Raising a lower bound with T1 and T2 operators, a few at a time: 4 electrons in 4 orbitals of the methaniminium ion with the three bonds at N each 40° out of plane

The methaniminium ion (CH₄N⁺, SMILES C=[NH2+]), with the three bonds at N each 40° out of plane. Bond lengths in Å: C–N 1.26; N–H5 1.02. We keep 4 electrons in 4 localized RHF/def2-SVP orbitals, and freeze the other 12. Filled in the mean field: 1 = σ(N–H5), 2 = sp(N). Empty: 3 = π*(C–N), 4 = σ*(N–H5).

Let a_p and b_p remove an up and a down electron from orbital p, and E_pq = a_p†a_q + b_p†b_q. Then H = Σ h_pq E_pq + ½ Σ (pq|rs) (E_pq E_rs − δ_qr E_ps) is defined by these rounded integrals, with h_pq = h_qp and (pq|rs) = (qp|rs) = (rs|pq). Any others are set to zero. That can drop small repulsion integrals. With that and the rounding, this H is only a model of the active space. Energies are in millihartree.
h11 = −2743, h22 = −2614, h33 = −1678, h44 = −1826, h12 = −179, h13 = −162, h14 = −247, h23 = 187, h24 = −103, h34 = −59
(11|11) = 696, (11|22) = 523, (11|33) = 403, (11|44) = 638, (22|22) = 688, (22|33) = 413, (22|44) = 490, (33|33) = 555, (33|44) = 365, (44|44) = 651
(12|12) = 49, (13|13) = 32, (14|14) = 158, (23|23) = 73, (24|24) = 36, (34|34) = 14
(11|12) = 56, (11|13) = 67, (11|14) = 23, (11|23) = −29, (11|24) = 39, (11|34) = 13, (22|12) = 23, (22|13) = 46, (22|14) = 130, (22|23) = −117, (22|24) = 29, (22|34) = 33, (33|12) = −23, (33|13) = −33, (33|14) = 50, (33|23) = 33, (33|24) = −5, (33|34) = 2, (44|12) = 48, (44|13) = 64, (44|14) = −24, (44|23) = −35, (44|24) = 34, (44|34) = 6
(12|13) = 12, (12|14) = 3, (12|23) = −4, (12|24) = 36, (12|34) = −6, (13|14) = 7, (13|23) = −26, (13|24) = 3, (13|34) = 10, (14|23) = −39, (14|24) = 13, (14|34) = 33, (23|34) = −14, (24|34) = −4

E₀ is the lowest energy of this finite-basis H for N↑ = 2 up and N↓ = 2 down electrons. Write u_p = a_p†a_p and d_p = b_p†b_p for the occupations. ⟨H⟩ is linear in the moments, the expectation values of normal-ordered products, which make up the reduced density matrices (RDMs). As H is real, we can take the state to be real, so that a product and its adjoint have the same moment. We also average every state over exchanging up and down, so that ⟨d1⟩ = ⟨u1⟩ and so on. Minimizing ⟨H⟩ over all values of the moments that meet a chosen set of necessary conditions is a semidefinite program, and gives a lower bound (the variational 2-RDM method, or bootstrap).

The N-representability conditions that we impose are:
- Sum rules: ⟨(N↑ − 2)X⟩ = ⟨(N↓ − 2)X⟩ = 0, where X is 1, a_p†a_q or b_p†b_q.
- The square O†O has ⟨O†O⟩ ≥ 0 for every real combination O of the operators in a chosen basis, so that their moment matrix ⟨A†B⟩ is positive semidefinite. It has a block for each way of changing N↑ and N↓, up to exchanging them: a†a (with b†b and 1), a†b, aa, ba, a†a†, a†b†, a and a†. Complete blocks give the P (pair), Q (hole pair) and G (particle–hole) conditions.

For a cubic operator O, the three-body terms cancel in the anticommutator {O†, O} = O†O + OO†, which we take as its square. So ⟨{O†, O}⟩ ≥ 0 is one more condition on the same moments (Erdahl). Cubic operators in the basis get blocks of their own, with entries ⟨{A†, B}⟩. The blocks are a†aa (with b†ba) and b†aa, which if complete give the T2 condition, and aaa and baa, which give T1. As in the T2′ condition, block a†aa can also take linear operators L′ and L″, through ⟨(O + L′)†(O + L′) + (O + L″)(O + L″)†⟩ ≥ 0.

This H is small enough to diagonalize, so we do that first. To make a trial state, we take the main kets of the exact lowest state, and optimize and round their amplitudes. This trial state, which we don't normalize, gives an upper bound. In its kets, pq creates the singlet pair a_p†b_q† + a_q†b_p†, and pp creates a_p†b_p†.
ψ = 1000|11 22⟩ − 89|22 44⟩ − 68|11 33⟩ − 33|12 33⟩ + 29|11 23⟩ + 26|14 23⟩ − 26|22 33⟩ − 17|11 44⟩ − 7|13 22⟩ + 7|33 44⟩ − 6|14 33⟩ − 5|11 24⟩ + 5|12 44⟩ − 4|11 34⟩ − 4|22 34⟩
Its energy is U ≈ −7362.580, and its correlation energy, counted from its first ket, is 27. The orbitals hold 1.98, 1.98, 0.02 and 0.02 electrons. By the gap we mean U minus the lower bound, and by a gain or loss a rise or fall of the lower bound. We also use E₀ to judge our progress and decide when to stop.

We start with every linear and quadratic operator in the basis. The bound is then −7363.377.

At each step we look for single operators or small groups that would rule out the current minimizer, and shortlist them, mainly by cheap estimates that use ψ. We try each candidate by solving again, and keep the one that raises the bound most per operator. Those that we show or work through are picked afterwards: the winner, and a sample that favours large gains and violations. Choices are made before rounding, and ties or very near ties are broken arbitrarily. Gains, losses and computed bounds follow from the rounded gaps, so a very small gain or loss shows as zero. Moments, matrix entries, weights and other diagnostics are each rounded from unrounded values, so they can disagree in the last digits, or show as zero when small. Numbers are computed in floating point unless they are called proved. Proved bounds are rounded outwards, and the windows between them come from the printed numbers, as do percentages. By the minimizer we mean the optimal moments, taken near their analytic centre if they aren't unique.

In tables, O combines the new operators, and perhaps some already in the basis, so that its square has a negative average at the minimizer.

Steps 1 and 2, showing only what we keep:
step | gap | add | O | ⟨{O†, O}⟩ | in ψ | gain
1 | 0.797 | b1†a3a2, b2†a3a1 | b1†a3a2 + 0.3 b2†a3a1 | −0.00074 | 0.00017 | 0.120
2 | 0.677 | b2†a3a2 | b2†a3a2 + 0.8 b1†a3a2 | −0.00060 | 0.00028 | 0.060

The dual solution is a certificate: it writes ⟨H⟩ as the bound plus nonnegative terms, such as weighted squares. A term's slack is its value in ψ, so the slacks add up to the gap and show where the bound, or ψ, falls short. In a tight certificate, an operator's square can therefore have a large weight only if the operator nearly annihilates ψ. A certificate's split into squares isn't unique, so squares that we quote in different places can come from different splits. If a square averages to −v at the minimizer, forcing it up to zero should raise the bound by about kv²/2, where k is its stiffness. A new operator often gains more than that, since it allows other squares too. One extra solve gives the stiffness of every square: 1/k = gᵀ(∇²Φ)⁻¹g, where g is the gradient of that average with respect to the independent moments, and Φ = −μ Σ log det is the interior-point solver's barrier, summed over the blocks and scalar inequalities, at the central path's point with μ = gap/200.

Step 3. The gap is 0.617. We try 26 candidates, and show 7.
Terms with most slack, taking at most one from each block: the square of a1†a4 + b1†b4 − 0.36 a2†a3 + 0.41 + … with weight 379 has 0.16; the square of a1†b1 + 0.98 a4†b4 + 0.31 a2†b1 + 0.27 a1†b4 + … with weight 200 has 0.07; the square of b4a1 − b1a4 − 0.13 b3a2 + 0.13 b2a3 + … with weight 80 has 0.05.
add | lowest eigenvector of the enlarged matrix | eigenvalue −v | eigenvector's square in ψ | k | kv²/2 | gain
b1†a3a1, b1†a4a1 | 0.7 b1†a3a2 − 0.6 b1†a4a1 − 0.5 b1†a3a1 + 0.1 b2†a3a2 + … | −0.00051 | 0.00022 | 600000 | 0.078 | 0.099
b1†a3a1, b1†a4a1, b4†a3a1 | 0.6 b1†a3a2 − 0.6 b1†a4a1 − 0.5 b1†a3a1 + 0.1 b2†a3a2 + … | −0.00062 | 0.00015 | 620000 | 0.12 | 0.148
b1†a3a1, b4†a4a3 | 0.7 b1†a3a2 + 0.5 b4†a4a3 − 0.5 b1†a3a1 + 0.1 b2†a3a1 + … | −0.00043 | 0.000059 | 910000 | 0.084 | 0.075
b3†a2a1 | 0.8 b2†a3a2 − 0.5 b1†a3a2 − 0.2 b2†a3a1 − 0.03 b3†a2a1 | −0.00029 | 0.000039 | 1200000 | 0.050 | 0.047
b3†a2a1, b3†a3a1 | 0.7 b2†a3a2 − 0.6 b1†a3a2 + 0.3 b3†a3a1 − 0.2 b2†a3a1 + … | −0.00045 | 0.000074 | 660000 | 0.067 | 0.064
b3†a4a3 | 0.6 b2†a3a2 + 0.6 b3†a4a3 + 0.4 b1†a3a2 + 0.2 b2†a3a1 | −0.00029 | 0.00032 | 310000 | 0.013 | 0.015
b3a3a1, b4a4a1, b1a4a3 | 0.7 b4a4a1 − 0.7 b1a4a3 − 0.3 b3a3a1 | −0.00053 | 0.00020 | 390000 | 0.055 | 0.048
We keep b1†a3a1 and b1†a4a1.

Step 4. The gap is 0.518. We try 26 candidates, and show 11.
Slack in each block or other part of the certificate, leaving out any that rounds to zero: a†a 0.28, a†b 0.07, aa 0.01, ba 0.07, a†a† 0.01, a†b† 0.04, b†aa 0.04.
(a) The minimizer has ⟨u3⟩ = 0.0102 (0.0097 in ψ) and ⟨u4⟩ = 0.00982 (0.00956 in ψ). For A = b4a3a1 and B = b1a4a3,
⟨{A†, A}⟩ = 1 − ⟨u1⟩ − ⟨u3⟩ − ⟨u4⟩ + ⟨u1u3⟩ + ⟨u1d4⟩ + ⟨u3d4⟩ = 0.00093
⟨{A†, B}⟩ = −⟨a1†b4†b1a4⟩ = −0.00146, ⟨{B†, B}⟩ = 1 − ⟨u1⟩ − ⟨u3⟩ − ⟨u4⟩ + ⟨u1d3⟩ + ⟨u1d4⟩ + ⟨u3u4⟩ = 0.00188
So O = A + 0.7B has ⟨{O†, O}⟩ = −0.00019, against 0.00018 in ψ.
Adding b4a3a1 and b1a4a3 would give the enlarged matrix the lowest eigenvalue −0.00012, whose eigenvector's square has stiffness 710000, which suggests a gain of 0.005. They gain 0.007, though neither helps alone.
(b) The minimizer has ⟨u1u3⟩ = 0.00681 (0.00714 in ψ). For A = b1†a4a1, B = b1†a3a2, C = b1†a3a1 and D = b1†a4a3,
⟨{A†, A}⟩ = ⟨u1⟩ + ⟨u1u4⟩ − ⟨u1d1⟩ − ⟨u1d4⟩ = 0.00099
⟨{A†, B}⟩ = ⟨a1†a4†a3a2⟩ = 0.00010, ⟨{B†, B}⟩ = ⟨u1⟩ − ⟨u1d2⟩ − ⟨u1d3⟩ + ⟨u2u3⟩ = 0.00110
⟨{A†, C}⟩ = ⟨u1a3†a4⟩ − ⟨d1a3†a4⟩ = −0.00090, ⟨{B†, C}⟩ = −⟨d1a1†a2⟩ + ⟨u3a1†a2⟩ = 0.00093, ⟨{C†, C}⟩ = ⟨u1⟩ + ⟨u1u3⟩ − ⟨u1d1⟩ − ⟨u1d3⟩ = 0.00180
⟨{A†, D}⟩ = −⟨d1a1†a3⟩ + ⟨u4a1†a3⟩ = 0.0085, ⟨{B†, D}⟩ = ⟨d1a2†a4⟩ − ⟨u3a2†a4⟩ = −0.0096, ⟨{C†, D}⟩ = ⟨d1a1†a4⟩ − ⟨u3a1†a4⟩ = 0.0006, ⟨{D†, D}⟩ = ⟨u1⟩ − ⟨u1d3⟩ − ⟨u1d4⟩ + ⟨u3u4⟩ = 0.98
So O = A − B + 0.9C − 0.02D has ⟨{O†, O}⟩ = −0.00030, against 0.00050 in ψ.
Adding b1†a4a3 would give eigenvalue −0.00014 and stiffness 3400000, so we expect 0.033. It gains 0.050.
Gains from other candidates: b1†a2a1 → 0.032; b2†a2a1 → 0.012; b2†a4a1 → 0.017; b2†a4a2 → 0.006; b3†a2a1 → 0.019; b3†a4a1, b4†a2a1 and b4†a4a3 → 0.125; b3†a3a2 → 0.001; b4†a3a1 → 0.049; b4†a4a3 → 0.013.
We keep b1†a4a3, which takes two electrons from π*(C–N) and σ*(N–H5) and puts one into σ(N–H5).

Step 5. The gap is 0.468. We try 25 candidates, and show 9.
(a) The minimizer has ⟨u1u3⟩ = 0.00679 (0.00714 in ψ). For A = b1†a3a1, B = b1†a4a2 and C = b3†a2a1,
⟨{A†, A}⟩ = ⟨u1⟩ + ⟨u1u3⟩ − ⟨u1d1⟩ − ⟨u1d3⟩ = 0.00182
⟨{A†, B}⟩ = ⟨a1†a3†a4a2⟩ = 0.00381, ⟨{B†, B}⟩ = ⟨u1⟩ − ⟨u1d2⟩ − ⟨u1d4⟩ + ⟨u2u4⟩ = 0.0128
⟨{A†, C}⟩ = −⟨a1†b2†b3a3⟩ = −0.0329, ⟨{B†, C}⟩ = ⟨a1†b1†b4a3⟩ = −0.003, ⟨{C†, C}⟩ = ⟨u3⟩ + ⟨u1u2⟩ − ⟨u1d3⟩ − ⟨u2d3⟩ = 0.98
So O = A − 0.3B + 0.03C has ⟨{O†, O}⟩ = −0.00035, against 0.00018 in ψ.
Adding b1†a4a2 and b3†a2a1 would give eigenvalue −0.00058 and stiffness 240000, so we expect 0.040. They gain 0.049, and separately they gain 0.015 and 0.023.
(b) The minimizer has ⟨a1†a3⟩ = −0.0066 (−0.0056 in ψ; coefficient −648 in ⟨H⟩, counting every term with this moment) and ⟨u1u3⟩ = 0.00679 (0.00714 in ψ). For A = b1†a3a1, B = b1†a4a1, C = b1†a3a2 and D = b3†a3a1,
⟨{A†, A}⟩ = ⟨u1⟩ + ⟨u1u3⟩ − ⟨u1d1⟩ − ⟨u1d3⟩ = 0.00182
⟨{A†, B}⟩ = ⟨u1a3†a4⟩ − ⟨d1a3†a4⟩ = −0.000840, ⟨{B†, B}⟩ = ⟨u1⟩ + ⟨u1u4⟩ − ⟨u1d1⟩ − ⟨u1d4⟩ = 0.00095
⟨{A†, C}⟩ = −⟨d1a1†a2⟩ + ⟨u3a1†a2⟩ = 0.00090, ⟨{B†, C}⟩ = ⟨a1†a4†a3a2⟩ = 0.00010, ⟨{C†, C}⟩ = ⟨u1⟩ − ⟨u1d2⟩ − ⟨u1d3⟩ + ⟨u2u3⟩ = 0.00110
⟨{A†, D}⟩ = ⟨a1†a3⟩ − ⟨d1a1†a3⟩ − ⟨d3a1†a3⟩ = −0.00121, ⟨{B†, D}⟩ = −⟨a1†b3†b4a3⟩ = 0.00003, ⟨{C†, D}⟩ = −⟨a1†b1†b3a2⟩ = −0.00038, ⟨{D†, D}⟩ = ⟨u3⟩ + ⟨u1u3⟩ − ⟨u1d3⟩ − ⟨u3d3⟩ = 0.00189
So O = A + 0.9B − 0.7C + 0.5D has ⟨{O†, O}⟩ = −0.00021, against 0.00084 in ψ.
Adding b3†a3a1 would give eigenvalue −0.00015 and stiffness 830000, so we expect 0.009. It gains 0.024.
Gains from other candidates: b1†a4a2 and b3†a3a1 → 0.047; b2†a2a1 → 0.021; b3†a2a1 → 0.023; b4†a4a1 → 0.003; b4†a3a2 → 0.004; b4†a4a3 → 0.010; b2a4a1 and b3a4a3 → 0.011.
We keep b1†a4a2 and b3†a2a1. To see why b2†a3a2 and b3†a2a1 go together, note that b2†a3a2|12 33⟩ = −b3†a2a1|11 22⟩. These kets have amplitudes −33 and 1000 in ψ, so they cancel in b2†a3a2 − 0.033 b3†a2a1. Its square averages to 0.000049 in ψ, against 0.0011 for b2†a3a2 alone. The new certificate has b3†a2a1 in the square of b2†a3a2 − 0.64 b1†a3a1 + 0.19 b1†a4a2 − 0.04 b3†a2a1 + …, with weight 109, and its cross terms with b3†a2a1 supply −16 of the coefficient −104 of ⟨a1†b2†b3a3⟩ in ⟨H⟩.

Step 6. The gap is 0.419. We try 23 candidates, and show 10.
Terms with most slack: the square of a1†a4 + b1†b4 − 0.46 a2†a3 − 0.46 b2†b3 + … with weight 324 has 0.15; the square of a1†b1 + 0.98 a4†b4 + 0.65 a2†b1 + 0.39 a1†b4 + … with weight 203 has 0.036; the square of b3a3 − 0.97 b4a4 + 0.22 b3a2 + 0.22 b2a3 + … with weight 198 has 0.036.
The minimizer has ⟨a1†b3†b2a4⟩ = −0.0048 (−0.0040 in ψ; coefficient −156 in ⟨H⟩) and ⟨u3d4⟩ = 0.0012 (0.0008 in ψ). For A = b4†a4a3, B = b1†a4a2, C = b3†a4a2 and D = b2†a2a1,
⟨{A†, A}⟩ = ⟨u4⟩ + ⟨u3u4⟩ − ⟨u3d4⟩ − ⟨u4d4⟩ = 0.00156
⟨{A†, B}⟩ = −⟨a1†b3†b2a4⟩ = 0.00483, ⟨{B†, B}⟩ = ⟨u1⟩ − ⟨u1d2⟩ − ⟨u1d4⟩ + ⟨u2u4⟩ = 0.0130
⟨{A†, C}⟩ = −⟨a2†b4†b3a3⟩ = −0.00017, ⟨{B†, C}⟩ = ⟨a1†a3⟩ − ⟨d2a1†a3⟩ − ⟨d4a1†a3⟩ = 0.0012, ⟨{C†, C}⟩ = ⟨u3⟩ + ⟨u2u4⟩ − ⟨u2d3⟩ − ⟨u3d4⟩ = 0.013
⟨{A†, D}⟩ = 0, ⟨{B†, D}⟩ = ⟨a1†b1†b4a2⟩ = −0.0005, ⟨{C†, D}⟩ = ⟨a1†b3†b2a4⟩ = −0.005, ⟨{D†, D}⟩ = ⟨u2⟩ + ⟨u1u2⟩ − ⟨u1d2⟩ − ⟨u2d2⟩ = 0.00
So O = A − 0.4B + 0.1C + 0.03D has ⟨{O†, O}⟩ = −0.00024, against 0.00026 in ψ.
Adding b2†a2a1, b3†a4a2 and b4†a4a3 would give eigenvalue −0.00055 and stiffness 360000, so we expect 0.054. They gain 0.081, and separately they gain 0.022, 0.004 and 0.049.
Other candidates:
add | eigenvector | −v | in ψ | k | kv²/2 | gain
b1†a2a1 | 0.6 b1†a3a2 − 0.5 b1†a2a1 − 0.5 b1†a3a1 − 0.4 b2†a3a2 + … | −0.00022 | 0.00019 | 170000 | 0.004 | 0.010
b2†a2a1, b3†a3a1, b3†a4a2 | 0.7 b2†a2a1 + 0.4 b1†a3a2 + 0.3 b3†a4a2 − 0.3 b3†a3a1 + … | −0.00059 | 0.000053 | 370000 | 0.064 | 0.086
b2†a4a1 | 0.7 b2†a4a1 + 0.6 b1†a3a1 − 0.3 b1†a4a1 + 0.2 b2†a3a2 + … | −0.00028 | 0.000047 | 410000 | 0.016 | 0.033
b3†a4a1 | 0.8 b1†a3a1 + 0.5 b2†a3a2 − 0.3 b3†a4a1 − 0.2 b1†a4a2 + … | −0.00012 | 0.000082 | 1300000 | 0.009 | 0.008
b4†a2a1 | 0.7 b1†a4a1 + 0.5 b1†a4a2 − 0.5 b1†a3a1 + 0.03 b4†a2a1 + … | −0.00018 | 0.000008 | 2500000 | 0.041 | 0.063
b4†a4a2 | 0.6 b2†a3a2 + 0.5 b1†a3a1 − 0.5 b1†a3a2 + 0.4 b4†a4a2 + … | −0.00011 | 0.000082 | 460000 | 0.003 | 0.009
b4†a4a3 | 0.9 b4†a4a3 − 0.3 b1†a4a2 + 0.2 b1†a4a1 + 0.1 b1†a3a2 + … | −0.00034 | 0.000092 | 480000 | 0.028 | 0.049
b4a2a1, b1a3a1 | 0.9 b4a2a1 + 0.3 b1a3a1 | −0.00020 | 0.00019 | 490000 | 0.010 | 0.015
b4a2a1, b1a3a1, b3a3a2 | 0.9 b4a2a1 + 0.3 b1a3a1 − 0.3 b3a3a2 | −0.00042 | 0.000080 | 460000 | 0.041 | 0.062
We keep b4†a2a1, which takes two electrons from σ(N–H5) and sp(N) and puts one into σ*(N–H5). Note that b1†a4a2|22 44⟩ = b4†a2a1|11 22⟩. These kets have amplitudes −89 and 1000 in ψ, so they cancel in b1†a4a2 + 0.089 b4†a2a1. Its square averages to 0.0053 in ψ, against 0.013 for b1†a4a2 alone. The new certificate has b4†a2a1 in the square of b1†a4a1 + 0.64 b1†a4a2 − 0.41 b1†a3a1 + 0.23 b1†a3a2 + 0.04 b4†a2a1 + …, with weight 358, and its cross terms with b4†a2a1 supply 6.8 of the coefficient 28 of ⟨a1†b1†b4a3⟩ in ⟨H⟩.

Step 7. The gap is 0.356. We try 23 candidates, and show 11.
Slack by part: a†a 0.218, a†b 0.031, ba 0.056, a†b† 0.038, b†aa 0.013.
(a) The minimizer has ⟨a1†b3†b2a4⟩ = −0.0045 (−0.0040 in ψ; coefficient −156 in ⟨H⟩) and ⟨u4⟩ = 0.00984 (0.00956 in ψ). For A = b4a2a1, B = b1a3a1 and C = b3a3a2,
⟨{A†, A}⟩ = 1 − ⟨u1⟩ − ⟨u2⟩ − ⟨u4⟩ + ⟨u1u2⟩ + ⟨u1d4⟩ + ⟨u2d4⟩ = 0.00138
⟨{A†, B}⟩ = ⟨a1†b3†b2a4⟩ = −0.00450, ⟨{B†, B}⟩ = 1 − 2⟨u1⟩ − ⟨u3⟩ + ⟨u1u3⟩ + ⟨u1d1⟩ + ⟨u1d3⟩ = 0.0131
⟨{A†, C}⟩ = −⟨a1†b4†b3a3⟩ = 0.00056, ⟨{B†, C}⟩ = ⟨a1†b1†b3a2⟩ = 0.0005, ⟨{C†, C}⟩ = 1 − ⟨u2⟩ − 2⟨u3⟩ + ⟨u2u3⟩ + ⟨u2d3⟩ + ⟨u3d3⟩ = 0.0020
So O = A + 0.3B − 0.3C has ⟨{O†, O}⟩ = −0.00039, against 0.000067 in ψ.
Adding b4a2a1, b1a3a1 and b3a3a2 would give eigenvalue −0.00036 and stiffness 490000, so we expect 0.032. They gain 0.054, though none of them helps alone.
(b) The minimizer has ⟨u3d4⟩ = 0.0013 (0.0008 in ψ) and ⟨a1†b3†b2a4⟩ = −0.0045 (−0.0040 in ψ; coefficient −156 in ⟨H⟩). For A = b4†a4a3, B = b1†a4a2 and C = b1†a4a3,
⟨{A†, A}⟩ = ⟨u4⟩ + ⟨u3u4⟩ − ⟨u3d4⟩ − ⟨u4d4⟩ = 0.00138
⟨{A†, B}⟩ = −⟨a1†b3†b2a4⟩ = 0.00450, ⟨{B†, B}⟩ = ⟨u1⟩ − ⟨u1d2⟩ − ⟨u1d4⟩ + ⟨u2u4⟩ = 0.0131
⟨{A†, C}⟩ = ⟨a1†a4⟩ − ⟨d3a1†a4⟩ − ⟨d4a1†a4⟩ = 0.000, ⟨{B†, C}⟩ = −⟨d1a2†a3⟩ + ⟨u4a2†a3⟩ = −0.027, ⟨{C†, C}⟩ = ⟨u1⟩ − ⟨u1d3⟩ − ⟨u1d4⟩ + ⟨u3u4⟩ = 0.98
So O = A − 0.4B − 0.01C has ⟨{O†, O}⟩ = −0.00024, against 0.00016 in ψ.
Adding b4†a4a3 would give eigenvalue −0.00029 and stiffness 600000, so we expect 0.025. It gains 0.048.
Gains from other candidates: b1†a2a1 → 0.023; b2†a2a1 → 0.023; b2†a4a2 → 0.011; b2†a4a3 → 0.004; b3†a3a1 → 0.039; b3†a4a1 → 0.009; b3†a4a1, b4†a4a1 and b4†a4a3 → 0.121; b3†a4a1 and b4†a4a3 → 0.089; b3†a4a2 → 0.012.
We keep b4†a4a3, which takes two electrons from π*(C–N) and σ*(N–H5) and puts one into σ*(N–H5). The new certificate has b4†a4a3 in the square of b4†a4a3 − 0.38 b1†a4a2 + 0.26 b1†a4a1 + 0.25 b1†a3a1 + …, with weight 261, and its cross terms with b4†a4a3 supply 129 of the coefficient 316 of ⟨a1†b4†b1a4⟩ in ⟨H⟩.

Step 8. The gap is 0.308. We try 23 candidates, and show 10.
(a) The minimizer has ⟨u3d4⟩ = 0.00100 (0.00078 in ψ) and ⟨a1†b3†b2a4⟩ = −0.00427 (−0.00400 in ψ; coefficient −156 in ⟨H⟩). For A = b4†a4a3, B = b1†a4a1, C = b1†a4a2 and D = b4†a3a1,
⟨{A†, A}⟩ = ⟨u4⟩ + ⟨u3u4⟩ − ⟨u3d4⟩ − ⟨u4d4⟩ = 0.001485
⟨{A†, B}⟩ = −⟨a1†b3†b1a4⟩ = −0.001052, ⟨{B†, B}⟩ = ⟨u1⟩ + ⟨u1u4⟩ − ⟨u1d1⟩ − ⟨u1d4⟩ = 0.00114
⟨{A†, C}⟩ = −⟨a1†b3†b2a4⟩ = 0.004266, ⟨{B†, C}⟩ = −⟨d1a1†a2⟩ + ⟨u4a1†a2⟩ = −0.00288, ⟨{C†, C}⟩ = ⟨u1⟩ − ⟨u1d2⟩ − ⟨u1d4⟩ + ⟨u2u4⟩ = 0.01326
⟨{A†, D}⟩ = −⟨u3a1†a4⟩ + ⟨d4a1†a4⟩ = −0.00129, ⟨{B†, D}⟩ = −⟨a1†b3†b4a4⟩ = −0.00036, ⟨{C†, D}⟩ = 0, ⟨{D†, D}⟩ = ⟨u4⟩ + ⟨u1u3⟩ − ⟨u1d4⟩ − ⟨u3d4⟩ = 0.0143
So O = A + 0.3B − 0.26C + 0.1D has ⟨{O†, O}⟩ = −0.000053, against 0.000048 in ψ.
Adding b4†a3a1 would give eigenvalue −0.00011 and stiffness 4900000, so we expect 0.030. It gains 0.050.
(b) The minimizer has ⟨u2a1†a4⟩ = −0.0003 (0.0008 in ψ; coefficient 376 in ⟨H⟩) and ⟨u3d4⟩ = 0.00100 (0.00078 in ψ). For A = b4†a4a3, B = b1†a2a1 and C = b1†a4a2,
⟨{A†, A}⟩ = ⟨u4⟩ + ⟨u3u4⟩ − ⟨u3d4⟩ − ⟨u4d4⟩ = 0.001485
⟨{A†, B}⟩ = 0, ⟨{B†, B}⟩ = ⟨u1⟩ + ⟨u1u2⟩ − ⟨u1d1⟩ − ⟨u1d2⟩ = 0.00142
⟨{A†, C}⟩ = −⟨a1†b3†b2a4⟩ = 0.00427, ⟨{B†, C}⟩ = ⟨d1a1†a4⟩ − ⟨u2a1†a4⟩ = 0.00144, ⟨{C†, C}⟩ = ⟨u1⟩ − ⟨u1d2⟩ − ⟨u1d4⟩ + ⟨u2u4⟩ = 0.01326
So O = A + 0.4B − 0.36C has ⟨{O†, O}⟩ = −0.000058, against 0.00011 in ψ.
Adding b1†a2a1 would give eigenvalue −0.00024 and stiffness 300000, so we expect 0.009. It gains 0.035.
Gains from other candidates: b2†a4a1 → 0.016; b3†a4a1 → 0.041; b3†a3a2 → 0.002; b3†a4a2 → 0.009; b3†a4a3 → 0.017; b4†a4a1 → 0.034; b4a2a1, b1a3a1 and b3a3a2 → 0.015; b4a2a1 and b2a3a2 → 0.000.
We keep b4†a3a1, which takes two electrons from σ(N–H5) and π*(C–N) and puts one into σ*(N–H5). Since b4†a3a1 takes an electron from the nearly empty π*(C–N), and its adjoint takes an electron from the nearly empty σ*(N–H5), both nearly annihilate ψ, and its square averages to only 0.014 there. The new certificate has b4†a3a1 in the square of b1†a3a1 + 0.95 b4†a4a3 − 0.64 b1†a4a2 + 0.13 b4†a3a1 + 0.11 b2†a3a1 + …, with weight 325, and its cross terms with b4†a3a1 supply −9.0 of the coefficient −20 of ⟨d3a2†a4⟩ in ⟨H⟩.

Step 9. The gap is 0.258. We try 22 candidates, and show 10.
add | eigenvector | −v | in ψ | k | kv²/2 | gain
b2†a4a1 | 0.8 b2†a4a1 + 0.5 b4†a4a3 + 0.3 b1†a3a1 − 0.2 b1†a4a1 + … | −0.00014 | 0.000008 | 1400000 | 0.014 | 0.021
b2†a4a2 | 0.9 b4†a4a3 − 0.3 b2†a4a2 + 0.3 b2†a3a2 − 0.2 b1†a4a2 + … | −0.000071 | 0.000016 | 4100000 | 0.010 | 0.023
b2†a4a3, b3†a4a1, b4†a4a1 | 0.6 b3†a4a1 − 0.6 b4†a4a3 − 0.4 b1†a3a1 + 0.3 b4†a4a1 + … | −0.00033 | 0.000024 | 390000 | 0.021 | 0.061
b3†a4a1 | 0.7 b4†a4a3 − 0.4 b3†a4a1 + 0.3 b1†a3a1 + 0.3 b1†a4a1 + … | −0.00021 | 0.000056 | 780000 | 0.017 | 0.037
b3†a4a2 | 0.7 b4†a4a3 − 0.4 b1†a3a2 − 0.4 b1†a4a2 + 0.06 b3†a4a2 + … | −0.000041 | 0.0000065 | 12000000 | 0.010 | 0.019
b3†a4a3 | 0.8 b4†a4a3 + 0.4 b3†a4a3 + 0.3 b2†a3a2 − 0.3 b1†a4a2 + … | −0.000083 | 0.000024 | 2300000 | 0.008 | 0.015
b4†a4a1 | 0.6 b4†a4a1 − 0.5 b4†a4a3 + 0.4 b1†a4a2 − 0.3 b1†a3a1 + … | −0.00012 | 0.000018 | 670000 | 0.005 | 0.016
b4†a4a2 | 0.6 b4†a4a2 + 0.6 b4†a4a3 − 0.3 b1†a3a2 − 0.3 b1†a4a2 + … | −0.00018 | 0.000009 | 250000 | 0.004 | 0.008
b4a2a1, b1a3a1, b3a3a2 | 0.9 b4a2a1 − 0.3 b3a3a2 + 0.3 b1a3a1 | −0.00011 | 0.000060 | 1600000 | 0.010 | 0.011
b4a2a1, b2a3a2 | 0.8 b2a3a2 + 0.6 b4a2a1 | −0.000046 | 0.000061 | 2300000 | 0.002 | 0.003
We keep b3†a4a1, which takes two electrons from σ(N–H5) and σ*(N–H5) and puts one into π*(C–N). Since b3†a4a1 takes an electron from the nearly empty σ*(N–H5), and its adjoint takes an electron from the nearly empty π*(C–N), both nearly annihilate ψ, and its square averages to only 0.0021 there. The new certificate has b3†a4a1 in the square of b4†a4a3 + 0.76 b1†a4a1 + 0.53 b1†a3a1 − 0.16 b3†a4a1 + …, with weight 346, and its cross terms with b3†a4a1 supply 84 of the coefficient 268 of ⟨d1a1†a3⟩ in ⟨H⟩.

Step 10. The gap is 0.221. We try 23 candidates, and show 8.
add | eigenvector | −v | in ψ | k | kv²/2 | gain
b2†a4a2 | 0.7 b4†a4a3 − 0.5 b2†a4a2 + 0.3 b3†a4a1 + 0.3 b1†a3a1 + … | −0.000073 | 0.000027 | 2000000 | 0.005 | 0.011
b3†a3a1 | 0.5 b3†a3a1 + 0.4 b4†a4a3 + 0.4 b1†a3a1 − 0.4 b1†a3a2 + … | −0.00017 | 0.000022 | 560000 | 0.008 | 0.013
b3†a3a2 | 0.7 b3†a3a2 − 0.6 b4†a4a3 + 0.3 b1†a4a2 − 0.3 b1†a3a1 + … | −0.00011 | 0.000017 | 160000 | 0.001 | 0.002
b3†a4a3, b4†a4a2 | 0.6 b4†a4a2 + 0.5 b3†a4a3 + 0.4 b3†a4a1 − 0.3 b1†a3a2 + … | −0.00024 | 0.000006 | 480000 | 0.014 | 0.029
b4†a4a1 | 0.6 b4†a4a1 + 0.4 b1†a4a2 − 0.4 b1†a3a1 − 0.4 b4†a4a3 + … | −0.00011 | 0.000006 | 570000 | 0.003 | 0.017
b4†a3a2 | 0.6 b4†a3a2 − 0.4 b4†a3a1 − 0.4 b1†a3a2 − 0.3 b1†a3a1 + … | −0.00013 | 0.000004 | 1600000 | 0.014 | 0.021
b4†a4a2 | 0.7 b4†a4a2 − 0.5 b1†a3a2 + 0.3 b2†a3a2 − 0.2 b4†a3a1 + … | −0.00016 | 0.000014 | 450000 | 0.006 | 0.012
b4a2a1, b2a3a2, b4a3a2 | 0.6 b2a3a2 + 0.6 b4a2a1 − 0.5 b4a3a2 | −0.000069 | 0.000054 | 650000 | 0.002 | 0.002
We keep b4†a3a2, which takes two electrons from sp(N) and π*(C–N) and puts one into σ*(N–H5).

Step 11. The gap is 0.200. We try 24 candidates, and show 10.
Terms with most slack: the square of a1†a4 + b1†b4 − 0.93 a2†a3 − 0.93 b2†b3 + … with weight 144 has 0.11; the square of b4a4 − 0.98 b3a3 − 0.33 b3a2 − 0.33 b2a3 + … with weight 108 has 0.026.
(a) The minimizer has ⟨u3d3⟩ = 0.00768 (0.00745 in ψ). For A = b3†a3a2, B = b4†a4a3 and C = b1†a4a2,
⟨{A†, A}⟩ = ⟨u3⟩ + ⟨u2u3⟩ − ⟨u2d3⟩ − ⟨u3d3⟩ = 0.00004
⟨{A†, B}⟩ = ⟨a2†b4†b3a4⟩ = 0.00017, ⟨{B†, B}⟩ = ⟨u4⟩ + ⟨u3u4⟩ − ⟨u3d4⟩ − ⟨u4d4⟩ = 0.00147
⟨{A†, C}⟩ = −⟨a1†b3†b4a3⟩ = −0.00004, ⟨{B†, C}⟩ = −⟨a1†b3†b2a4⟩ = 0.00418, ⟨{C†, C}⟩ = ⟨u1⟩ − ⟨u1d2⟩ − ⟨u1d4⟩ + ⟨u2u4⟩ = 0.0133
So O = A − 0.7B + 0.2C has ⟨{O†, O}⟩ = −0.00013, against 0.00013 in ψ.
Adding b3†a3a2 would give eigenvalue −0.00018 and stiffness 260000, so we expect 0.004. It gains 0.007.
(b) For A = b2†a4a1, B = b4†a4a3, C = b4†a3a1 and D = b1†a4a3,
⟨{A†, A}⟩ = ⟨u2⟩ + ⟨u1u4⟩ − ⟨u1d2⟩ − ⟨u2d4⟩ = 0.000979
⟨{A†, B}⟩ = −⟨a1†b4†b2a3⟩ = −0.001201, ⟨{B†, B}⟩ = ⟨u4⟩ + ⟨u3u4⟩ − ⟨u3d4⟩ − ⟨u4d4⟩ = 0.001467
⟨{A†, C}⟩ = −⟨a2†b3†b4a4⟩ = 0.00031, ⟨{B†, C}⟩ = −⟨u3a1†a4⟩ + ⟨d4a1†a4⟩ = −0.00106, ⟨{C†, C}⟩ = ⟨u4⟩ + ⟨u1u3⟩ − ⟨u1d4⟩ − ⟨u3d4⟩ = 0.0144
⟨{A†, D}⟩ = −⟨a1†b1†b3a2⟩ = −0.0007, ⟨{B†, D}⟩ = ⟨a1†a4⟩ − ⟨d3a1†a4⟩ − ⟨d4a1†a4⟩ = −0.0002, ⟨{C†, D}⟩ = ⟨a1†b1†b4a4⟩ = −0.088, ⟨{D†, D}⟩ = ⟨u1⟩ − ⟨u1d3⟩ − ⟨u1d4⟩ + ⟨u3u4⟩ = 0.98
So O = A + 0.9B + 0.1C + 0.01D has ⟨{O†, O}⟩ = −0.000075, against 0.000066 in ψ.
Adding b2†a4a1 would give eigenvalue −0.00014 and stiffness 2200000, so we expect 0.022. It gains 0.030.
Gains from other candidates: b2†a4a2 → 0.024; b2†a4a3 → 0.006; b3†a3a1 → 0.023; b3†a4a3 → 0.026; b4†a4a1 → 0.009; b4†a4a2 → 0.017; b4a2a1, b1a3a1 and b3a4a1 → 0.002; b4a2a1, b3a4a1 and b2a3a2 → 0.003.
We keep b2†a4a1, which takes two electrons from σ(N–H5) and σ*(N–H5) and puts one into sp(N). The new certificate has b2†a4a1 in the square of b1†a4a1 − 0.99 b2†a4a1 + 0.95 b4†a3a2 − 0.57 b3†a4a1 + …, with weight 153, and its cross terms with b2†a4a1 supply 173 of the coefficient 748 of ⟨a2†a3⟩ in ⟨H⟩.

Step 12. The gap is 0.170. We try 15 candidates, and show 9.
add | eigenvector | −v | in ψ | k | kv²/2 | gain
b1†a2a1 | 0.6 b1†a2a1 + 0.5 b2†a3a2 − 0.3 b1†a3a2 + 0.3 b1†a4a1 + … | −0.00011 | 0.000024 | 770000 | 0.005 | 0.011
b2†a2a1 | 0.5 b2†a2a1 − 0.4 b3†a4a1 + 0.3 b1†a3a2 − 0.3 b1†a3a1 + … | −0.00012 | 0.000018 | 1600000 | 0.012 | 0.017
b2†a4a3 | 0.6 b4†a4a3 − 0.4 b1†a4a2 + 0.4 b1†a3a1 + 0.015 b2†a4a3 + … | −0.000029 | 0.000023 | 3700000 | 0.002 | 0.003
b3†a3a1 | 0.5 b3†a3a1 + 0.5 b1†a3a1 + 0.4 b4†a4a3 + 0.3 b3†a4a1 + … | −0.00020 | 0.000017 | 1100000 | 0.022 | 0.030
b3†a4a2 | 0.5 b1†a3a1 + 0.4 b4†a4a3 + 0.4 b2†a4a1 + 0.1 b3†a4a2 + … | −0.000061 | 0.000018 | 3700000 | 0.007 | 0.016
b3†a4a3 | 0.6 b3†a4a3 + 0.5 b3†a4a1 − 0.3 b1†a4a1 − 0.2 b1†a4a2 + … | −0.000087 | 0.000023 | 1100000 | 0.004 | 0.009
b4†a4a1 | 0.7 b4†a4a1 − 0.5 b1†a3a1 − 0.3 b4†a4a3 + 0.3 b1†a4a2 + … | −0.000090 | 0.0000086 | 840000 | 0.003 | 0.008
b4†a4a2 | 0.7 b4†a4a2 − 0.5 b1†a3a2 + 0.5 b2†a3a2 − 0.2 b4†a3a1 + … | −0.00014 | 0.000010 | 1000000 | 0.010 | 0.017
b4a2a1, b1a3a1, b3a4a1 | 0.8 b3a4a1 − 0.6 b4a2a1 − 0.2 b1a3a1 | −0.000029 | 0.000083 | 640000 | <0.001 | 0.001
We keep b3†a3a1, which takes two electrons from σ(N–H5) and π*(C–N) and puts one into π*(C–N). The new certificate has b3†a3a1 in the square of b1†a3a1 + 0.91 b2†a4a1 − 0.8 b1†a3a2 + 0.32 b3†a3a1 + …, with weight 199, and its cross terms with b3†a3a1 supply all of the coefficient −132 of ⟨d3a1†a3⟩ in ⟨H⟩.

Step 13. The gap is 0.140. We try 15 candidates, and show 7.
Terms with most slack: the square of a2†a3 + b2†b3 − 0.95 a1†a4 − 0.95 b1†b4 + … with weight 150 has 0.091.
add | eigenvector | −v | in ψ | k | kv²/2 | gain
b1†a2a1 | 0.6 b1†a2a1 + 0.5 b1†a3a2 + 0.3 b2†a3a2 + 0.3 b2†a4a1 + … | −0.000091 | 0.0000068 | 990000 | 0.004 | 0.007
b2†a4a2 | 0.6 b2†a4a2 − 0.5 b3†a4a1 − 0.4 b4†a4a3 − 0.2 b2†a3a2 + … | −0.000043 | 0.0000066 | 4300000 | 0.004 | 0.005
b2†a4a3 | 0.7 b3†a4a1 + 0.5 b3†a3a1 − 0.4 b2†a4a1 + 0.017 b2†a4a3 + … | −0.000035 | 0.0000032 | 3600000 | 0.002 | 0.003
b3†a3a2 | 0.7 b3†a3a2 − 0.5 b1†a3a1 − 0.3 b4†a4a3 + 0.3 b1†a4a2 + … | −0.000063 | 0.0000079 | 600000 | 0.001 | 0.007
b3†a4a2 | 0.8 b3†a3a1 − 0.3 b2†a4a1 − 0.3 b1†a3a1 − 0.2 b3†a4a2 + … | −0.000086 | 0.0000024 | 3000000 | 0.011 | 0.013
b3†a4a3 | 0.6 b3†a4a1 + 0.6 b3†a4a3 + 0.3 b3†a3a1 + 0.2 b4†a4a3 + … | −0.000061 | 0.0000058 | 1400000 | 0.003 | 0.004
b4†a4a2 | 0.7 b4†a4a2 + 0.4 b2†a3a2 + 0.3 b2†a4a1 − 0.3 b3†a3a1 + … | −0.000061 | 0.0000010 | 1300000 | 0.002 | 0.007
We keep b3†a4a2, which takes two electrons from sp(N) and σ*(N–H5) and puts one into π*(C–N). The new certificate has b3†a4a2 in the square of b3†a3a1 − 0.31 b2†a4a1 − 0.27 b3†a4a2 + 0.25 b1†a3a2 + …, with weight 201, and its cross terms with b3†a4a2 supply 27 of the coefficient 40 of ⟨a1†b4†b3a3⟩ in ⟨H⟩.

Step 14. The gap is 0.127. We try 11 candidates, and show 6.
add | eigenvector | −v | in ψ | k | kv²/2 | gain
b1†a2a1 | 0.7 b1†a2a1 + 0.5 b1†a3a2 − 0.3 b1†a3a1 + 0.2 b3†a3a1 + … | −0.00011 | 0.000002 | 980000 | 0.006 | 0.008
b2†a2a1 | 0.7 b2†a2a1 − 0.3 b3†a4a1 + 0.3 b2†a3a2 − 0.3 b3†a3a1 + … | −0.000075 | 0.0000019 | 2000000 | 0.006 | 0.008
b2†a4a2 | 0.6 b2†a4a2 − 0.4 b3†a4a1 − 0.4 b4†a4a3 + 0.3 b3†a3a1 + … | −0.000048 | 0.0000038 | 5500000 | 0.006 | 0.009
b3†a3a2 | 0.7 b3†a3a2 + 0.4 b2†a3a2 + 0.4 b1†a3a2 − 0.3 b1†a3a1 + … | −0.000060 | 0.0000012 | 3400000 | 0.006 | 0.011
b3†a4a3 | 0.6 b3†a4a3 + 0.6 b3†a4a1 − 0.4 b3†a3a1 + 0.2 b2†a3a1 + … | −0.000081 | 0.0000021 | 1300000 | 0.004 | 0.008
b4†a4a2 | 0.7 b4†a4a2 + 0.5 b2†a3a2 + 0.3 b4†a4a3 − 0.3 b4†a3a1 + … | −0.000027 | 0.0000011 | 820000 | <0.001 | 0.002
We keep b3†a3a2, which takes two electrons from sp(N) and π*(C–N) and puts one into π*(C–N). The new certificate has b3†a3a2 in the square of b3†a3a2 − 0.59 b4†a3a2 − 0.54 b1†a4a1 + 0.45 b2†a3a2 + …, with weight 207, and its cross terms with b3†a3a2 supply −188 of the coefficient −468 of ⟨d2a2†a3⟩ in ⟨H⟩.

Step 15. The gap is 0.116. We try 10 candidates, and show 5.
Slack by part: a†a 0.096, a†b 0.013, ba 0.002, a†b† 0.001, b†aa 0.004.
add | eigenvector | −v | in ψ | k | kv²/2 | gain
b2†a2a1 | 0.7 b2†a2a1 + 0.4 b2†a3a2 − 0.4 b3†a4a1 − 0.3 b3†a3a2 + … | −0.000051 | 0.0000003 | 2000000 | 0.003 | 0.005
b2†a4a2 | 0.5 b2†a4a2 − 0.5 b4†a4a3 − 0.3 b1†a4a1 − 0.3 b3†a4a1 + … | −0.000015 | 0.0000030 | 9300000 | 0.001 | 0.003
b2†a4a3 | 0.5 b3†a4a1 − 0.4 b4†a4a3 − 0.4 b1†a3a1 + 0.021 b2†a4a3 + … | −0.000027 | 0.0000018 | 3900000 | 0.001 | 0.003
b3†a4a3 | 0.6 b3†a4a3 + 0.6 b3†a4a1 − 0.4 b3†a3a1 − 0.2 b1†a4a1 + … | −0.000055 | 0.0000014 | 1300000 | 0.002 | 0.004
b4†a4a2 | 0.7 b4†a4a2 − 0.5 b1†a3a2 − 0.3 b4†a3a1 − 0.3 b3†a3a2 + … | −0.000014 | 0.0000014 | 1400000 | <0.001 | 0.002
We keep b2†a2a1, which takes two electrons from σ(N–H5) and sp(N) and puts one into sp(N). The new certificate has b2†a2a1 in the square of b2†a2a1 − 0.83 b1†a4a1 − 0.78 b1†a4a2 − 0.76 b3†a3a2 + …, with weight 80.

Step 16. The gap is 0.111. We try 9 candidates, and show 7.
add | eigenvector | −v | in ψ | k | kv²/2 | gain
b1†a2a1 | 0.6 b1†a2a1 − 0.3 b2†a4a1 + 0.3 b1†a3a2 + 0.3 b3†a3a2 + … | −0.000019 | 0.0000020 | 4100000 | 0.001 | 0.003
b2†a4a2, b2†a4a3 | 0.6 b2†a4a2 − 0.4 b1†a3a1 − 0.3 b4†a4a3 + 0.3 b4†a3a2 + … | −0.000046 | 0.0000022 | 8700000 | 0.009 | 0.022
b2†a4a2, b2†a4a3, b3†a4a3 | 0.4 b2†a4a2 − 0.4 b1†a3a1 − 0.4 b3†a4a3 + 0.4 b4†a3a2 + … | −0.000056 | 0.0000027 | 8200000 | 0.013 | 0.026
b2†a4a3 | 0.5 b3†a4a1 − 0.4 b1†a3a1 − 0.4 b2†a4a1 + 0.021 b2†a4a3 + … | −0.000026 | 0.0000019 | 5800000 | 0.002 | 0.004
b2†a4a3, b3†a4a3 | 0.5 b3†a4a3 − 0.4 b4†a3a2 + 0.4 b1†a3a1 + 0.3 b2†a4a1 + … | −0.000043 | 0.0000025 | 9900000 | 0.009 | 0.019
b4†a4a1 | 0.7 b3†a3a1 − 0.6 b4†a4a1 + 0.2 b3†a4a1 − 0.2 b4†a4a3 + … | −0.000017 | 0.0000007 | 2600000 | <0.001 | 0.001
b4†a4a2 | 0.7 b4†a4a2 − 0.5 b3†a3a2 − 0.4 b2†a4a1 − 0.3 b4†a4a3 + … | −0.000029 | 0.0000009 | 2000000 | 0.001 | 0.002
We keep b2†a4a2 and b2†a4a3.

Step 17. The gap is 0.089. We try 4 candidates.
Terms with most slack: the square of a1†a4 + b1†b4 − 0.57 a2†a3 − 0.57 b2†b3 + … with weight 189 has 0.066.
add | eigenvector | −v | in ψ | k | kv²/2 | gain
b1†a2a1 | 0.7 b1†a2a1 + 0.6 b3†a3a2 + 0.3 b1†a3a1 − 0.2 b1†a4a2 + … | −0.000022 | 0.0000022 | 3300000 | 0.001 | 0.001
b3†a4a3 | 0.6 b3†a4a3 + 0.4 b4†a4a3 + 0.3 b2†a3a1 − 0.3 b1†a4a1 + … | −0.000028 | 0.0000022 | 11000000 | 0.004 | 0.004
b4†a4a1 | 0.7 b4†a4a1 − 0.4 b3†a3a1 + 0.4 b1†a4a1 − 0.3 b2†a4a1 + … | −0.000015 | 0.0000010 | 3200000 | <0.001 | 0.001
b4†a4a2 | 0.6 b4†a4a2 − 0.6 b3†a3a2 − 0.4 b4†a4a3 − 0.3 b4†a3a1 + … | −0.000018 | 0.0000012 | 1800000 | <0.001 | 0.000
We keep b3†a4a3, which takes two electrons from π*(C–N) and σ*(N–H5) and puts one into π*(C–N). The new certificate has b3†a4a3 in the square of b1†a3a1 + 0.84 b3†a4a3 + 0.64 b2†a4a1 − 0.43 b2†a4a2 + …, with weight 178, and its cross terms with b3†a4a3 supply 130 of the coefficient 146 of ⟨a2†b3†b2a3⟩ in ⟨H⟩.

With 21 operators added, the bound is −7362.665 and the gap is 0.085. We stop here, after trying two more steps and undoing them, because they gain little per operator. The first one's best candidate, b4†a4a2, would gain only 0.001. Adding many operators at once and pruning them gives no better small group.

To judge what completing one block would gain, we can add up kv²/2 over the negative eigenvectors that it would have at the last minimizer:
block | lowest eigenvalue | Σ kv²/2 | gain
a†aa | −0.00020 | 0.047 | 0.077
b†aa | −0.000016 | 0.001 | 0.001
aaa | 0 | 0 | 0.000
baa | −0.000016 | 0.001 | 0.001
Completing every cubic block would leave a gap of 0.008.

To see which of the first 16 choices still matter, we take each out of the final basis in turn:
operators | gain when added | loss if removed now
b1†a3a2, b2†a3a1 | 0.120 | 0.036
b2†a3a2 | 0.060 | 0.000
b1†a3a1, b1†a4a1 | 0.099 | 0.020
b1†a4a3 | 0.050 | 0.025
b1†a4a2, b3†a2a1 | 0.049 | 0.011
b4†a2a1 | 0.063 | 0.007
b4†a4a3 | 0.048 | 0.025
b4†a3a1 | 0.050 | 0.025
b3†a4a1 | 0.037 | 0.001
b4†a3a2 | 0.021 | 0.010
b2†a4a1 | 0.030 | 0.007
b3†a3a1 | 0.030 | 0.004
b3†a4a2 | 0.013 | 0.004
b3†a3a2 | 0.011 | 0.001
b2†a2a1 | 0.005 | 0.002
b2†a4a2, b2†a4a3 | 0.022 | 0.024

Call an orbital full if it holds over 1.5 electrons in ψ, empty if under 0.5, and otherwise half-full. This is what the bound loses when a whole class of operators is taken out of the basis, leaving aside the constant and any linear operators:
takes electrons from | puts them into | operators | loss
empty, full | full | 8 | 0.156
empty, empty | full | 2 | 0.036
full, full | full | 1 | 0.002
full, full | empty | 2 | 0.017
empty, full | empty | 6 | 0.119
empty, empty | empty | 2 | 0.035

The sum-of-squares certificate for the conditions that we chose, rounded to rational numbers and verified in exact arithmetic, proves E₀ ≥ −7362.665. These are some of its main squares:
weight | operator | slack
403 | b1†b4 − 0.33 a2†a3 + 0.32 b2†b4 − 0.25 b2†b3 + … | 0.035
541 | b1†a3a2 − 0.57 b2†a4a1 − 0.43 b4†a3a2 − 0.3 b4†a4a3 + … | 0.0005
314 | b1†a3a1 − 0.62 b2†a4a2 + 0.51 b4†a4a3 + 0.47 b3†a4a3 + … | 0.002
215 | b4†a4a3 − 0.51 b2†a4a2 + 0.42 b1†a4a1 + 0.23 b3†a3a2 + … | 0.001
212 | b4†a3a2 + 0.77 b2†a2a1 + 0.55 b3†a4a1 + 0.4 b3†a4a2 + … | 0.001
92 | b2†a4a1 − 0.94 b1†a4a1 + 0.9 b2†a2a1 + 0.7 b3†a3a1 + … | 0.0003

With the trial state, we have proved −7362.665 ≤ E₀ ≤ −7362.580, a window of 0.085, or 0.31% of ψ's correlation energy. Our earlier diagonalization gave E₀ ≈ −7362.589, so the lower bound is off by 0.076 and the upper by 0.009.